Lowest level of a quantum-well structure with 250 meV barriers

In this cross-section the outer rectangles reach to infinity. The inner columns are 3, 5 and 4 nm wide, and the inner rows, from the top, 8, 5 and 8 nm high.

  1    2    3    4    5
 [6]  [7]  [8]  [9]  10
 11   12  [13] [14]  15
 16  [17] [18]  19   20
 21  [22]  23   24   25

Brackets mark the well material, with V = 0 and effective mass m = 0.067. Elsewhere V = 250 meV and m = 0.092. Bound the lowest level E of −∇·c∇ + V in the plane, where c = (38.1/m) meV·nm², and its binding energy below the continuum of the quantum wells. Then bound the probabilities of some well-occupied rectangles.

Bounds, including those on the binding energy and probabilities, are rounded outwards (lower ones down, upper ones up). Gaps, binding energies and the probabilities' ranges come from the printed bounds.

In meV and nm, c = 568.7 in the well and 414.1 outside. Motion along any one column or row costs at least that line's one-dimensional lowest level ε.

line | well widths | ε ≥
column 1, 6, 11, 16, 21 | 8 nm | 41.9
column 2, 7, 12, 17, 22 | 8 nm and unbounded | 0
column 3, 8, 13, 18, 23 | 21 nm | 9.3
column 4, 9, 14, 19, 24 | 13 nm | 20.4
column 5, 10, 15, 20, 25 | no well | 250
row 1, 2, 3, 4, 5 | no well | 250
row 6, 7, 8, 9, 10 | unbounded | 0
row 11, 12, 13, 14, 15 | 9 nm | 35.5
row 16, 17, 18, 19, 20 | 8 nm | 41.9
row 21, 22, 23, 24, 25 | 3 nm | 125.4

The outermost lines put the continuum's edge between 41.9496 and 41.9497. With ε as the potential along the other axis, and the smaller c throughout, the adiabatic bound is E ≥ 22.1 by columns and 23.4 by rows. Hard walls around an 8 nm strip give E ≤ 568.7×π²/64 ≤ 87.8, too high to show binding.

Hersch's method gives each shared border its own number p, and adds p∫ψ² over that border to the energy on one side and −p∫ψ² on the other, which changes nothing in total. Each rectangle then separates into intervals with these Robin coefficients at their ends (c∂ψ/∂n + pψ = 0), and E is at least the lowest rectangle's level. The table gives each interval's two coefficients and its ground state, with rounded constants and coordinates measured within the rectangle, and adds up the exact levels, each rounded down.

rectangle | x ends: ground state | y ends: ground state | level ≥
1 | (open, −28): exp(0.0676x) | (−294, open): exp(−0.710y) | 250 − 1.9 − 208.8 = 39.3
2 | (28, 6): cos(0.162x − 0.40) | (−302, open): exp(−0.729y) | 250 + 10.8 − 220.3 = 40.5
3 | (−6, 44): cos(0.121x + 0.12) | (−300, open): exp(−0.724y) | 250 + 6.0 − 217.4 = 38.6
4 | (−44, 208): sin(0.172(4−x) + 0.33) | (−304, open): exp(−0.734y) | 250 + 12.2 − 223.2 = 39.0
5 | (−208, open): exp(−0.502x) | (−210, open): exp(−0.507y) | 250 − 104.5 − 106.5 = 39.0
6 | (open, −42): exp(0.0739x) | (292, 294): sin(0.271(8−y) + 0.48) | −3.2 + 41.9 = 38.7
7 | (42, −30): cos(0.0554x − 0.93) | (188, 302): sin(0.255(8−y) + 0.45) | 1.7 + 36.8 = 38.5
8 | (30, 54): cos(0.166x − 0.31) | (50, 300): sin(0.202(8−y) + 0.37) | 15.6 + 23.1 = 38.7
9 | (−54, 304): sin(0.192(4−x) + 0.34) | (16, 304): sin(0.176(8−y) + 0.32) | 20.8 + 17.6 = 38.4
10 | (−304, open): exp(−0.734x) | (10, 210): sin(0.173(8−y) + 0.33) | 250 − 223.2 + 12.3 = 39.1
11 | (open, −38): exp(0.0918x) | (−82, −292): cosh(0.707y − 0.29) | 250 − 3.5 − 207.2 = 39.3
12 | (38, −206): cosh(0.528x + 0.18) | (−98, −188): cosh(0.477y − 0.54) | 250 − 115.4 − 94.4 = 40.2
13 | (206, 60): cos(0.264x − 0.94) | (80, −50): sinh(0.0409y + 0.30) | 39.6 − 1.0 = 38.6
14 | (−60, 308): sin(0.180(4−x) + 0.32) | (214, −16): sin(0.191y + 0.47) | 18.4 + 20.7 = 39.1
15 | (−308, open): exp(−0.744x) | (234, −10): sin(0.218y + 0.37) | 250 − 229.1 + 19.7 = 40.6
16 | (open, −308): exp(0.744x) | (106, 82): cos(0.207y − 0.89) | 250 − 229.1 + 17.7 = 38.6
17 | (308, −96): sin(0.154x + 0.28) | (200, 98): sin(0.213y + 0.54) | 13.5 + 25.8 = 39.3
18 | (96, 202): cos(0.286x − 0.53) | (268, −80): sinh(0.117y + 0.25) | 46.3 − 7.8 = 38.5
19 | (−202, 180): cosh(0.489(4−x) + 1.4) | (110, −214): cosh(0.517y + 0.57) | 250 − 99.0 − 110.7 = 40.3
20 | (−180, open): exp(−0.435x) | (170, −234): cosh(0.565y + 0.92) | 250 − 78.3 − 132.3 = 39.4
21 | (open, −276): exp(0.666x) | (open, −106): exp(0.256y) | 250 − 184.0 − 27.2 = 38.8
22 | (276, 130): cos(0.439x − 0.84) | (open, −200): exp(0.352y) | 109.4 − 70.4 = 39.0
23 | (−130, 274): sinh(0.303(5−x) + 0.49) | (open, −268): exp(0.647y) | 250 − 38.0 − 173.5 = 38.5
24 | (−274, 242): cosh(0.662(4−x) + 1.4) | (open, −110): exp(0.266y) | 250 − 181.6 − 29.3 = 39.1
25 | (−242, open): exp(−0.584x) | (open, −170): exp(0.410y) | 250 − 141.5 − 69.8 = 38.7

Hence E ≥ 38.4, set by rectangle 9. Subdividing tightens this. Each row below uses the optimal p on its grid for the lower bound, and Rayleigh–Ritz with piecewise biquadratic functions for the upper one. Those end in exponential tails.

parts per inner side | per open side | numbers p | lower | upper | gap/binding | time
1 | 1 | 40 | 38.81 | 40.29 | 64% | 10 ms
2 | 2 | 180 | 39.31 | 39.76 | 20% | 30 ms
4 | 4 | 760 | 39.55 | 39.67 | 5.2% | 0.1 s
8 | 8 | 3120 | 39.620 | 39.648 | 1.2% | 0.6 s
16 | 17 | 13284 | 39.6397 | 39.6465 | 0.30% | 4.2 s

It binds by 2.3031 to 2.3100 meV (the table divides by the first), where the adiabatic bound allows 18.6 and the certificate 3.6.

Add a potential ±v where the ground state has probability P. As a trial state it gives E(±v) ≤ E ± vP, so with E ≤ 39.6465, Hersch's lower bounds on E(+v) and E(−v) confine P.

place | v | E(+v) ≥ | E(−v) ≥ | proved range of P | best trial state
6 | 1 | 39.8753 | 39.3258 | 22.8% to 32.1% | 27.4%
8 | 2 | 40.1333 | 39.0745 | 24.3% to 28.6% | 26.5%
7 | 2 | 39.8703 | 39.3624 | 11.1% to 14.3% | 12.7%
13 | 2 | 39.8312 | 39.3984 | 9.2% to 12.5% | 10.8%
the barrier | 5 | 39.8507 | 39.3857 | 4.0% to 5.3% | 4.7%